Lowest level of a polyomino of 14 squares with free and repulsive walls

· A B · C
· D E F G
H I J K ·
L M N · ·

In the union of these 14 unit squares, a particle has the energy ∫|∇ψ|² + ∮αψ², so that ∂ψ/∂n + αψ = 0 on the boundary. Here α = 1 along the top of H, the left of AD and the left of C; and α = 0 (free, or Neumann) on every other wall. Bound the lowest eigenvalue λ, in the continuum. How does λ respond to a change of one wall?

Bounds are rounded outwards (lower ones down, upper ones up). Gaps come from the printed bounds.

A constant ψ gives λ ≤ (1×4)/14 = 2/7. Along a straight run of squares, the energy per unit probability is at least the lowest level of an interval with the same length and end coefficients.

direction | runs | length | α at the ends | level ≥
along x | AB | 2 | 0, 1 | 0.2899
along x | C | 1 | 0, 1 | 0.7401
along x | DEFG | 4 | 0, 1 | 0.0999
along x | HIJK | 4 | 0, 0 | 0
along x | LMN | 3 | 0, 0 | 0
along y | ADIM, BEJN | 4 | 0, 0 | 0
along y | CG, FK | 2 | 0, 0 | 0
along y | HL | 2 | 0, 1 | 0.2899

No square's two runs are cheaper than I's, so slicing gives only λ ≥ 0.

From above, try a piecewise bilinear ψ with these corner values:

 ·  7 12 14  6 11
 ·  7 13 15 12 12
 8 10 15 17 16 14
15 16 17 18 18  ·
17 18 19 19  ·  ·

Summed over A to N, ∫|∇ψ|² = (184 + 30 + 136 + 220 + 48 + 82 + 64 + 268 + 166 + 28 + 16 + 30 + 30 + 16)/6 = 659/3 and ∫ψ² = (3514 + 6576 + 3844 + 4666 + 8124 + 8140 + 6592 + 5536 + 7648 + 10114 + 10720 + 9816 + 11040 + 11998)/36 = 27082/9. The integral of ψ² is 862/3 where α = 1. So λ ≤ 4563/27082 ≤ 0.1685.

Hersch's method gives each shared edge its own number p, and adds p∫ψ² over that edge to the energy on one side and −p∫ψ² on the other, which changes nothing in total. Each square then separates into intervals with these Robin coefficients at their ends (α at walls), and λ is at least the lowest square's level. The table gives each interval's two coefficients and its ground state, with rounded constants and coordinates measured within the square, and adds up the exact levels, each rounded down.

square | x ends: ground state | y ends: ground state | level ≥
A | (1, −0.325): sin(0.534x + 0.49) | (−0.127, 0): cosh(0.364(1−y)) | 0.2846 − 0.1326 = 0.1520
B | (0.325, 0): cos(0.541(1−x)) | (−0.135, 0): cosh(0.376(1−y)) | 0.2926 − 0.1413 = 0.1513
C | (1, 0): cos(0.860(1−x)) | (−0.495, 0): cosh(0.767(1−y)) | 0.7401 − 0.5885 = 0.1516
D | (1, −0.245): sin(0.637x + 0.57) | (−0.323, 0.127): cosh(0.503(1−y) + 0.26) | 0.4051 − 0.2533 = 0.1518
E | (0.245, −0.072): cos(0.383x − 0.57) | (−0.115, 0.135): sin(0.0667(1−y) + 0.46) | 0.1468 + 0.0044 = 0.1512
F | (0.072, 0.249): cos(0.553x − 0.13) | (−0.147, 0): cosh(0.393(1−y)) | 0.3055 − 0.1545 = 0.1510
G | (−0.249, 0): cosh(0.521(1−x)) | (0, 0.495): cos(0.650y) | −0.2712 + 0.4231 = 0.1519
H | (0, −0.233): cosh(0.502x) | (−0.246, 1): sin(0.635(1−y) + 0.57) | −0.2523 + 0.4036 = 0.1513
I | (0.233, −0.15): cos(0.216x − 0.82) | (−0.161, 0.323): cos(0.323y + 0.46) | 0.0467 + 0.1043 = 0.1510
J | (0.15, −0.011): cos(0.362x − 0.39) | (−0.085, 0.115): cos(0.142y + 0.54) | 0.1312 + 0.0200 = 0.1512
K | (0.011, 0): cos(0.105(1−x)) | (0, 0.147): cos(0.374y) | 0.0109 + 0.1400 = 0.1509
L | (0, −0.074): cosh(0.275x) | (0, 0.246): cos(0.477y) | −0.0759 + 0.2270 = 0.1511
M | (0.074, −0.07): sinh(0.0343x + 0.50) | (0, 0.161): cos(0.391y) | −0.0012 + 0.1527 = 0.1515
N | (0.07, 0): cos(0.262(1−x)) | (0, 0.085): cos(0.287y) | 0.0683 + 0.0826 = 0.1509

Hence λ ≥ 0.1509, set by K and N. Subdividing tightens this. Each row below uses the optimal p on its grid for the lower bound, and Rayleigh–Ritz with piecewise biquadratic functions for the upper one. Graded parts grow as 1:3:5:… from both ends.

parts per side | numbers p | functions | lower | upper | gap/upper | time
1 | 18 | 77 | 0.1513 | 0.1576 | 4.0% | 9 ms
2 equal | 92 | 265 | 0.1541 | 0.1569 | 1.8% | 20 ms
4 graded | 408 | 977 | 0.15567 | 0.15647 | 0.51% | 40 ms
8 graded | 1712 | 3745 | 0.15618 | 0.15640 | 0.14% | 0.1 s
16 graded | 7008 | 14657 | 0.156331 | 0.156386 | 0.035% | 0.7 s

With a single wall changed, the same two methods give these enclosures of λ, for seven of the 14 walls.

wall | α | lower | upper
top of H | 1 → 0 | 0.1066 | 0.1069
left of AD | 1 → 0 | 0.07481 | 0.07497
left of C | 1 → 0 | 0.09605 | 0.09610
right of N | 0 → ∞ | 0.3093 | 0.3150
bottom of K | 0 → ∞ | 0.3059 | 0.3120
bottom of LMN | 0 → ∞ | 0.3166 | 0.3170
top of C | 0 → ∞ | 0.1757 | 0.1759